The size of the ground state of a Coulomb centre inside an attractive shell, from energies alone

In the continuum in three dimensions, H = −½∇² + V(r) in atomic units, with V(r) = −1/r − 0.1e^(−(r − 6)²). Without its wavefunction, bound the ground state's kinetic energy ⟨T⟩, ⟨r²⟩, ⟨1/r⟩, the probability P of r < 1.5, and the polarizability α, defined by the second-order shift −½αF² under a potential Fz. Each gap is relative to the middle of its interval.

Bounds are rounded outwards (lower ones down, upper ones up), and the least transition energy Δ is rounded down. Gaps and other percentages come from the printed numbers.

Validated node counts give −0.5003335 < E < −0.5003334 for the ground state, and put the lowest p level above −0.1518334. So every dipole transition costs at least Δ = 0.3485. The Thomas–Reiche–Kuhn sum Σ(Eₙ − E)|⟨n|z|0⟩|² = 0.5 then gives ⟨r²⟩ ≤ 1.5/Δ ≤ 4.3042 and ⟨T⟩ ≥ 3Δ/4 ≥ 0.26137 (Bertlmann–Martin).

For any f, the ground-state energy E(δ) of H + δf is concave in δ, with slope ⟨f⟩ at 0. So ⟨f⟩ lies between (E(δ) − E)/δ and (E − E(−δ))/δ, which need only lower bounds on E(±δ) and the upper bound on E. A numerical wavefunction was used to choose the size of δ, but any δ gives valid bounds.

For f = T, which changes the mass:
δ | E(δ) above | lower | E(−δ) above | upper | gap
0.1 | −0.4553 | 0.45 | −0.5557 | 0.56 | 22%
0.02 | −0.490583 | 0.487 | −0.510490 | 0.508 | 4.2%
0.004 | −0.4983517 | 0.4954 | −0.5023316 | 0.4996 | 0.84%

For f = r², H − δf is unbounded below, which gives no upper bound:
δ | E(δ) above | lower
0.02 | −0.44796 | 2.61
0.004 | −0.488643 | 2.92
0.0008 | −0.4979164 | 3.021

For f = 1/r:
δ | E(δ) above | lower | E(−δ) above | upper | gap
0.05 | −0.451739 | 0.971 | −0.551478 | 1.023 | 5.2%
0.01 | −0.490410 | 0.992 | −0.510359 | 1.003 | 1.1%
0.002 | −0.4983407 | 0.9963 | −0.5023305 | 0.9986 | 0.23%

For P, f is 1 inside r = 1.5 and 0 outside:
δ | E(δ) above | lower | E(−δ) above | upper | gap
0.1 | −0.44577 | 0.545 | −0.56046 | 0.602 | 9.9%
0.02 | −0.488950 | 0.569 | −0.511940 | 0.581 | 2.1%
0.004 | −0.4980387 | 0.5736 | −0.5026373 | 0.5760 | 0.42%

From ⟨T⟩ ≤ 0.4996, Heisenberg's inequality gives ⟨r²⟩ ≥ 1.125/⟨T⟩ ≥ 2.2518, and its Coulomb version gives ⟨1/r⟩ ≤ √(⟨T⟩/0.5) ≤ 0.99960. The first is exact for a Gaussian and the second for an exponential. At the uncertified true values, ⟨T⟩ ≈ 0.49749, ⟨r²⟩ ≈ 3.0507 and ⟨1/r⟩ ≈ 0.99745, these two inequalities miss by 26% and at most 0.02%, while the sum rule misses ⟨r²⟩ by 41% and ⟨T⟩ by 47%.

Altogether 3.021 ≤ ⟨r²⟩ ≤ 4.3042. Since α = 2Σ|⟨n|z|0⟩|²/(Eₙ − E), Cauchy–Schwarz with the sum rule gives α ≥ ⟨r²⟩²/2.25 ≥ 4.0 (Kirkwood), and replacing each denominator by Δ gives α ≤ 2⟨r²⟩/(3Δ) ≤ 8.3.

The same steps for other parameters, each with its own small δ:
- V = −1/r − 0.1e^(−(r − 3)²) has Δ = 0.36411 and 0.2730 ≤ ⟨T⟩ ≤ 0.4603, so 2.444 ≤ ⟨r²⟩ ≤ 4.12, which miss the uncertified 3.3173 by 26% and 24%. Concavity gives ⟨r²⟩ ≥ 3.287, so 4.80 ≤ α ≤ 7.55.
- V = −1/r − 0.3e^(−(r − 3)²) has Δ = 0.32471 and 0.2435 ≤ ⟨T⟩ ≤ 0.373, so 3.016 ≤ ⟨r²⟩ ≤ 4.62, which miss the uncertified 4.1106 by 27% and 12%. Concavity gives ⟨r²⟩ ≥ 4.090, so 7.43 ≤ α ≤ 9.49.
- V = −1/r − 0.3e^(−(r − 6)²) has Δ = 0.27631 and 0.2072 ≤ ⟨T⟩ ≤ 0.4918, so 2.287 ≤ ⟨r²⟩ ≤ 5.429, which miss the uncertified 3.2383 by 29% and 68%. Concavity gives ⟨r²⟩ ≥ 3.188, so 4.51 ≤ α ≤ 13.1.
- V = −1/r − e^(−(r − 3)²) has Δ = 0.19896 and 0.1492 ≤ ⟨T⟩ ≤ 0.1985, so 5.667 ≤ ⟨r²⟩ ≤ 7.54, which miss the uncertified 7.2791 by 22% and 3.6%. Concavity gives ⟨r²⟩ ≥ 7.269, so 23.4 ≤ α ≤ 25.3.
- V = −1/r − e^(−(r − 6)²) has Δ = 0.032383 and 0.02428 ≤ ⟨T⟩ ≤ 0.1674, so 6.720 ≤ ⟨r²⟩ ≤ 46.33, which miss the uncertified 35.146 by 81% and 32%. Concavity gives ⟨r²⟩ ≥ 35.13, so 548 ≤ α ≤ 954.